Order of two Bloch levels at X in an orthorhombic lattice with space group Pcc2

A particle in the infinite continuum has H = −∇² + V, with

V = −C₁ − 0.8 C₂ + 1.5 C₃ − C₄
C₁ = cos y
C₂ = cos x cos y
C₃ = sin x sin y sin z
C₄ = sin 2x sin y cos z

The coordinates are the phases bᵢ·r of the cell's reciprocal basis, so ∇² = ∂x² + 1.5∂y² + 2∂z², with energies in units of ħ²b₁²/2m. Reciprocal vectors G = (h, j, l) have integer entries, and |G|² = h² + 1.5j² + 2l².

At Bloch vector k = (1/2, 0, 0), sector A is even under (x, y, z) → (−x, y, z + π) and (x, −y, z + π). Sector B is even under (x, −y, z + π), and odd under (−x, y, z + π). Bound their lowest levels, E_A and E_B, and Δ = E_B − E_A.

Bounds are rounded outwards (lower ones down, upper ones up). Percentages and bounds on Δ come from the printed numbers.

Term by term V ≥ −(1×1 + 0.8×1 + 1.5×1 + 1×1) = −4.3, and subdividing the cell proves V ≥ v = −2.15.

Sector A has symmetrized waves of kinetic energy 0.25, 1.75, 2.25, …, of which 14 are needed.

function | kinetic energy t | mean square
f₁ = cos(x/2) | 0.25 | 1/2
f₂ = cos(x/2) cos y | 1.75 | 1/4
f₃ = cos(3x/2) | 2.25 | 1/2
f₄ = cos(3x/2) cos y | 3.75 | 1/4
f₅ = sin(x/2) sin y sin z | 3.75 | 1/8
f₆ = sin(3x/2) sin y cos z | 5.75 | 1/8
f₇ = sin(3x/2) sin y sin z | 5.75 | 1/8
f₈ = cos(x/2) cos 2y | 6.25 | 1/4
f₉ = cos(3x/2) cos 2y | 8.25 | 1/4
f₁₀ = sin(x/2) sin 2y sin z | 8.25 | 1/8
f₁₁ = sin(5x/2) sin y cos z | 9.75 | 1/8
f₁₂ = sin(3x/2) sin 2y cos z | 10.25 | 1/8
f₁₃ = sin(3x/2) sin 2y sin z | 10.25 | 1/8
f₁₄ = sin(5x/2) sin 2y cos z | 14.25 | 1/8

C₁f₁ = f₂
C₂f₁ = (1/2) f₂ + (1/2) f₄
C₃f₁ = (1/2) f₅ + (1/2) f₇
C₄f₁ = (1/2) f₆ + (1/2) f₁₁
Vf₁ = −1.4 f₂ − 0.4 f₄ + 0.75 f₅ − 0.5 f₆ + 0.75 f₇ − 0.5 f₁₁
C₁f₂ = (1/2) f₁ + (1/2) f₈
C₂f₂ = (1/4) f₁ + (1/4) f₃ + (1/4) f₈ + (1/4) f₉
C₃f₂ = (1/4) f₁₀ + (1/4) f₁₃
C₄f₂ = (1/4) f₁₂ + (1/4) f₁₄
Vf₂ = −0.7 f₁ − 0.2 f₃ − 0.7 f₈ − 0.2 f₉ + 0.375 f₁₀ − 0.25 f₁₂ + 0.375 f₁₃ − 0.25 f₁₄

So f₁ has energy θ = 0.25, and squared couplings (after normalization) w₂ = 1.4²/2 = 0.98, w₄ = 0.4²/2 = 0.08, w₅ = 0.75²/4 = 0.140625, w₆ = 0.5²/4 = 0.0625, w₇ = 0.75²/4 = 0.140625 and w₁₁ = 0.5²/4 = 0.0625. Orthogonal to f₁ and f₂, H ≥ t + v ≥ 2.25 − 2.15 = 0.1. So E = −0.44 is a lower bound if the Schur complement of H − E on f₁ and f₂ is nonnegative. Each other function lowers that by at most the product of its couplings over t + v − E, which leaves 1/2 × [[a, b], [b, c]], with
a = 0.69 − 0.220625/2.04 − 0.203125/4.04 − 0.0625/8.04 ≥ 0.523
c = 1.095 − 0.04/0.54 − 0.245/4.54 − (353/6400)/6.54 − (13/256)/8.54 − 0.015625/12.54 ≥ 0.951
b = −0.7
As a > 0 and ac ≥ b², E_A ≥ −0.44. From above, f₁ + u f₂ has energy (0.25 − 1.4 u + 0.875 u²)/(1 + 0.5 u²), and u = 0.7 gives E_A ≤ −0.24.

Sector B starts at t = 0.25, 1.75, 2.25, …, of which 14 are needed.

function | t | mean square
g₁ = sin(x/2) | 0.25 | 1/2
g₂ = sin(x/2) cos y | 1.75 | 1/4
g₃ = sin(3x/2) | 2.25 | 1/2
g₄ = sin(3x/2) cos y | 3.75 | 1/4
g₅ = cos(x/2) sin y sin z | 3.75 | 1/8
g₆ = cos(3x/2) sin y sin z | 5.75 | 1/8
g₇ = cos(3x/2) sin y cos z | 5.75 | 1/8
g₈ = sin(x/2) cos 2y | 6.25 | 1/4
g₉ = sin(3x/2) cos 2y | 8.25 | 1/4
g₁₀ = cos(x/2) sin 2y sin z | 8.25 | 1/8
g₁₁ = cos(5x/2) sin y cos z | 9.75 | 1/8
g₁₂ = cos(3x/2) sin 2y sin z | 10.25 | 1/8
g₁₃ = cos(3x/2) sin 2y cos z | 10.25 | 1/8
g₁₄ = cos(5x/2) sin 2y cos z | 14.25 | 1/8

C₁g₁ = g₂
C₂g₁ = −(1/2) g₂ + (1/2) g₄
C₃g₁ = (1/2) g₅ − (1/2) g₆
C₄g₁ = (1/2) g₇ − (1/2) g₁₁
Vg₁ = −0.6 g₂ − 0.4 g₄ + 0.75 g₅ − 0.75 g₆ − 0.5 g₇ + 0.5 g₁₁
C₁g₂ = (1/2) g₁ + (1/2) g₈
C₂g₂ = −(1/4) g₁ + (1/4) g₃ − (1/4) g₈ + (1/4) g₉
C₃g₂ = (1/4) g₁₀ − (1/4) g₁₂
C₄g₂ = (1/4) g₁₃ − (1/4) g₁₄
Vg₂ = −0.3 g₁ − 0.2 g₃ − 0.3 g₈ − 0.2 g₉ + 0.375 g₁₀ − 0.375 g₁₂ − 0.25 g₁₃ + 0.25 g₁₄

Here θ = 0.25, and w₂ = 0.6²/2 = 0.18, w₄ = 0.4²/2 = 0.08, w₅ = 0.75²/4 = 0.140625, w₆ = 0.75²/4 = 0.140625, w₇ = 0.5²/4 = 0.0625 and w₁₁ = 0.5²/4 = 0.0625. Keeping g₁ and g₂, with E = −0.08 below 2.25 − 2.15:
a = 0.33 − 0.220625/1.68 − 0.203125/3.68 − 0.0625/7.68 ≥ 0.1353
c = 0.915 − 0.04/0.18 − 0.045/4.18 − (353/6400)/6.18 − (13/256)/8.18 − 0.015625/12.18 ≥ 0.6655
b = −0.3
As a > 0 and ac ≥ b², E_B ≥ −0.08. From above, g₁ + u g₂ has energy (0.25 − 0.6 u + 0.875 u²)/(1 + 0.5 u²), and u = 0.37 gives E_B ≤ 0.139.

So far 0.16 ≤ Δ ≤ 0.579, which already puts A lower. Now let P project on a sector's n functions of least kinetic energy, listed above or not. Ritz's upper bound ignores the rest. Schur's lower bound keeps the couplings to them, but lowers V to −2.15 among them. Aronszajn's lowers W = V + 2.15 ≥ 0 to WP(PWP)⁻¹PW, and also bounds the second level, which Temple's inequality needs.

sector | n | Ritz (upper) | Schur | Aronszajn | Temple | (upper − best lower)/splitting | time
A | 1 | 0.25 | −1.17 | −0.86 | no bound | 299% | 4 ms
A | 3 | −0.24 | −0.42 | −0.40 | −0.62 | 43% | 4 ms
A | 8 | −0.320 | −0.357 | −0.354 | −0.427 | 9.2% | 4 ms
A | 20 | −0.3416 | −0.3474 | −0.3471 | −0.3673 | 1.5% | 6 ms
A | 45 | −0.34613 | −0.34627 | −0.34627 | −0.34728 | 0.038% | 11 ms
A | 101 | −0.34624964 | −0.34625053 | −0.34625053 | −0.34626361 | 0.00024% | 29 ms
B | 1 | 0.25 | −0.65 | −0.56 | no bound | 218% | 5 ms
B | 3 | 0.14 | −0.09 | −0.05 | −0.30 | 51% | 4 ms
B | 8 | 0.037 | 0.021 | 0.022 | −0.034 | 4.0% | 5 ms
B | 20 | 0.0270 | 0.0247 | 0.0248 | 0.0134 | 0.59% | 6 ms
B | 45 | 0.02524 | 0.02513 | 0.02513 | 0.02401 | 0.030% | 12 ms
B | 101 | 0.02514412 | 0.02514342 | 0.02514342 | 0.02513002 | 0.00019% | 27 ms

Hence 0.37139306 ≤ Δ ≤ 0.37139465, and A is lower. Among all the levels at this k (uncertified), E_A is band 1 and E_B is band 2.

First-order perturbation theory gives Δ = 0, missing the splitting. Second order gives 0.25 − 0.98/1.5 − 0.220625/3.5 − 0.203125/5.5 − 0.0625/9.5 ≈ −0.50988 for A, which is provably too low, by about 44% of |Δ|. For B it gives 0.25 − 0.18/1.5 − 0.220625/3.5 − 0.203125/5.5 − 0.0625/9.5 ≈ 0.02345, which is provably too low, by about 0.46% of |Δ|.

Against E_A ≈ −0.34625, at n = 8 the Ritz value, −0.32049, is 0.02576 too high and the Schur bound, −0.35620, is 0.00995 too low. The omitted part of the state has mean kinetic energy 7.7 and mean potential −0.1 (uncertified), where the bound assumes −2.15. Giving every omitted function the least of their kinetic energies, 6.25, makes the Schur bound −0.36954, which multiplies its error by 2.3. Using the floor −4.3 instead makes the Schur bound −0.38154, which multiplies its error by 3.5.